A lower bound worked in full for HNC⁻ with C–N–H at 165°, (3e, 3o)

The model geometry is Cs, with these bond lengths in Å: C–N 1.23; N–H 1.16. Angle: H–N–C 118°. From there the angle C–N–H is set to 165°. H is the Coulomb Hamiltonian of 3 electrons in the 3 natural orbitals of a ²A′ CASSCF/cc-pVDZ solution, with 6 inner orbitals (6 a′) kept full.

Orbitals (Cs labels; main atomic weights):
1 (a″): π(C–N); N 2p 61%, C 2p 39%
2 (a′): σ*(N–H); H 1s 53%, N 2s 12%, non-valence 24%
3 (a″): π*(C–N); C 2p 59%, N 2p 39%

With E_pq = Σ_σ a†_pσ a_qσ, and leaving out the constant energy of the nuclei and inner orbitals, H = Σ h_pq E_pq + ½ Σ (pq|rs)(E_pq E_rs − δ_qr E_ps). The integrals below, rounded to whole millihartrees (mEh), define this finite model, whose lower bounds say nothing about the continuum. Those not related to them by permutation symmetry are zero.
h₁₁ = −1024, h₂₂ = −506, h₃₃ = −623, h₁₃ = 139
(11|11) = 521, (22|22) = 397, (33|33) = 541, (11|22) = 293, (11|33) = 513, (22|33) = 286
(12|12) = 8, (13|13) = 152, (23|23) = 11
(11|13) = −68, (12|23) = −7, (13|22) = −69, (13|33) = −40

Enclose its lowest doublet energy E by a trial state and a certificate short enough to check.

Energy bounds are rounded outwards (lower ones down, upper ones up), and floors on eigenvalues are rounded down. Gaps come from the printed energies.

The determinant Φ with occupations |210⟩ has E₀ = 2h₁₁ + h₂₂ + (11|11) + 2(11|22) − (12|12) = −1455. These orthogonal functions have its spin:
E₃₁²Φ/2, with coupling to Φ (13|13) = 152, lies −2h₁₁ + 2h₃₃ − (11|11) + (33|33) − 2(11|22) + 2(22|33) + (12|12) − (23|23) = 805 above it
On Φ and these, H − E₀ has the lower triangle [0; 152, 805]. The coefficients 1, −0.18 give E ≤ −1455 − 28.638/1.0324 ≤ −1482.73. Full CI, which is numerically exact, gives E ≤ −1483.101, so the correlation energy E₀ − E is 28.101 mEh.

On 3 electrons, H is a sum over pairs of K = (h + h′)/2 + v, where h and h′ act on the pair's two electrons and v is their repulsion. A doublet has on average 1.5 singlet and 1.5 triplet pairs. Each costs at least K's lowest eigenvalue for its spin (the D condition). The normalized pair 11 has 2×(−1024)/2 + 521 = −503.0, and 12 has (−1024 − 506)/2 + 293 ± 8. Here are K's blocks, as rounded lower triangles, each with a floor on its eigenvalues that was proved by exact elimination.
Singlet 11, 13, 22, 33: [−503.0; 2.1, −158.5; 8.0, −9.9, −109.0; 152.0, 41.7, 11.0, −82.0] ≥ −552.5
Singlet 12, 23: [−464.0; −6.5, −267.5] ≥ −464.3
Triplet 12, 23: [−480.0; −7.5, −289.5] ≥ −480.3
Triplet 13: −462.5
So E ≥ −1.5×552.5 − 1.5×480.3 = −1549.2, a gap of 235% of the correlation energy.

Holes give the Q condition. The full shell has the Fock elements F₁₁ = −1024 + 521 + 2×293 − 8 + 2×513 − 152 = 949, F₂₂ = −506 + 397 + 2×293 − 8 + 2×286 − 11 = 1030, F₃₃ = −623 + 541 + 2×513 − 152 + 2×286 − 11 = 1353 and F₁₃ = −100, and the energy tr(h + F) = 1179. Its 3 holes have −F for h and the same repulsion, and form 1.5 singlet and 1.5 triplet pairs.
Singlet 11, 13, 22, 33: [−428.0; −25.5, −486.0; 8.0, −9.9, −633.0; 152.0, 14.1, 11.0, −812.0] ≥ −866.5
Singlet 12, 23: [−688.5; −26.0, −894.5] ≥ −897.8
Triplet 12, 23: [−704.5; 12.0, −916.5] ≥ −917.2
Triplet 13: −790.0
So E ≥ 1179 − 1.5×897.8 − 1.5×917.2 = −1543.5, a gap of 215%.

Subtracting squares first does better. Let γ_pq = ⟨E_pq⟩ and Γ_pq,rs = Σ_στ ⟨a†_pσ a†_qτ a_sτ a_rσ⟩ = Γ_qp,sr = Γ_rs,pq in a real state, so that ⟨H⟩ = Σ h_pq γ_pq + ½ Σ (pr|qs) Γ_pq,rs. ‖B‖² is ⟨B†B⟩ summed over any spin components, P†_pq = a†_p↑a†_q↓ + a†_q↑a†_p↓ (one term if p = q), and σ_pq = a†_p σ a_q with Pauli's matrices.
s₁ = ‖P†₁₃‖² = 2 − γ₁₁ − γ₃₃ + Γ₁₃,₁₃ + Γ₁₃,₃₁
s₂ = ‖σ₁₃ − 0.18σ₃₁ + 0.03σ₂₂ + 0.02σ₁₁‖² = 0.0984γ₁₁ + 0.0027γ₂₂ + 3γ₃₃ + 0.12γ₁₃ − 0.0012Γ₁₁,₁₁ − 0.0012Γ₁₂,₁₂ − 0.0024Γ₁₂,₂₁ − 2.0648Γ₁₃,₁₃ − 1.0324Γ₁₃,₃₁ − 0.0027Γ₂₂,₂₂ − 0.0984Γ₁₁,₁₃ + 1.08Γ₁₁,₃₃ − 0.0984Γ₁₂,₂₃ − 0.0492Γ₁₂,₃₂
s₃ = ‖σ₁₁ + 0.02σ₂₂ − 0.02σ₁₃ + 0.01σ₃₁‖² = 3.0003γ₁₁ + 0.0012γ₂₂ + 0.0012γ₃₃ − 0.12γ₁₃ − 3Γ₁₁,₁₁ − 0.04Γ₁₂,₁₂ − 0.08Γ₁₂,₂₁ − 0.001Γ₁₃,₁₃ − 0.0005Γ₁₃,₃₁ − 0.0012Γ₂₂,₂₂ + 0.06Γ₁₁,₁₃ + 0.0012Γ₁₁,₃₃ + 0.0008Γ₁₂,₂₃ + 0.0004Γ₁₂,₃₂

In ⟨H⟩ − 90.8s₁ − 131.3s₂ − 0.6s₃, these coefficients change:
constant: −2×90.8 = −181.6
γ₁₁: −1024 + 90.8 − 0.0984×131.3 − 3.0003×0.6 ≈ −947.92
γ₂₂: −506 − 0.0027×131.3 − 0.0012×0.6 ≈ −506.36
γ₃₃: −623 + 90.8 − 3×131.3 − 0.0012×0.6 ≈ −926.1
γ₁₃: 278 − 0.12×131.3 + 0.12×0.6 ≈ 262.32
Γ₁₁,₁₁: 260.5 + 0.0012×131.3 + 3×0.6 ≈ 262.46
Γ₁₂,₁₂: 293 + 0.0012×131.3 + 0.04×0.6 ≈ 293.18
Γ₁₂,₂₁: 8 + 0.0024×131.3 + 0.08×0.6 ≈ 8.36
Γ₁₃,₁₃: 513 − 90.8 + 2.0648×131.3 + 0.001×0.6 ≈ 693.31
Γ₁₃,₃₁: 152 − 90.8 + 1.0324×131.3 + 0.0005×0.6 ≈ 196.75
Γ₂₂,₂₂: 198.5 + 0.0027×131.3 + 0.0012×0.6 ≈ 198.86
Γ₁₁,₁₃: −136 + 0.0984×131.3 − 0.06×0.6 ≈ −123.12
Γ₁₁,₃₃: 152 − 1.08×131.3 − 0.0012×0.6 ≈ 10.2
Γ₁₂,₂₃: −14 + 0.0984×131.3 − 0.0008×0.6 ≈ −1.08
Γ₁₂,₃₂: −138 + 0.0492×131.3 − 0.0004×0.6 ≈ −131.54
Sharing each, unrounded, among its equal moments gives new integrals, and a new K.
Singlet 11, 13, 22, 33: [−423.00; 5.69, −46.95; 8.00, −9.90, −108.64; 10.20, 36.17, 11.00, −385.10] ≥ −425.69
Singlet 12, 23: [−425.59; −0.73, −419.23] ≥ −425.68
Triplet 12, 23: [−442.32; −0.35, −441.23] ≥ −442.43
Triplet 13: at least −440.46
So E ≥ −181.6 − 1.5×425.69 − 1.5×442.43 = −1483.78, a gap of 2.4%, and with the short trial state −1483.78 ≤ E ≤ −1482.73.

What each square buys, with the weights optimized afresh each time:
square | E ≥ with those up to it | E ≥ with all but it
s₁ | −1508.9 | −1504.7
s₂ | −1483.8 | −1507.4
s₃ | −1483.8 | −1483.8

A semidefinite program over all squares of aa, a†a† and a†a (DQG) certifies −1483.160 (a gap of 0.21%, in 0.01 s). Adding T1 and T2′, the sums of two squares of cubic operators whose three-electron terms cancel, gives −1483.102 (exact but for rounding).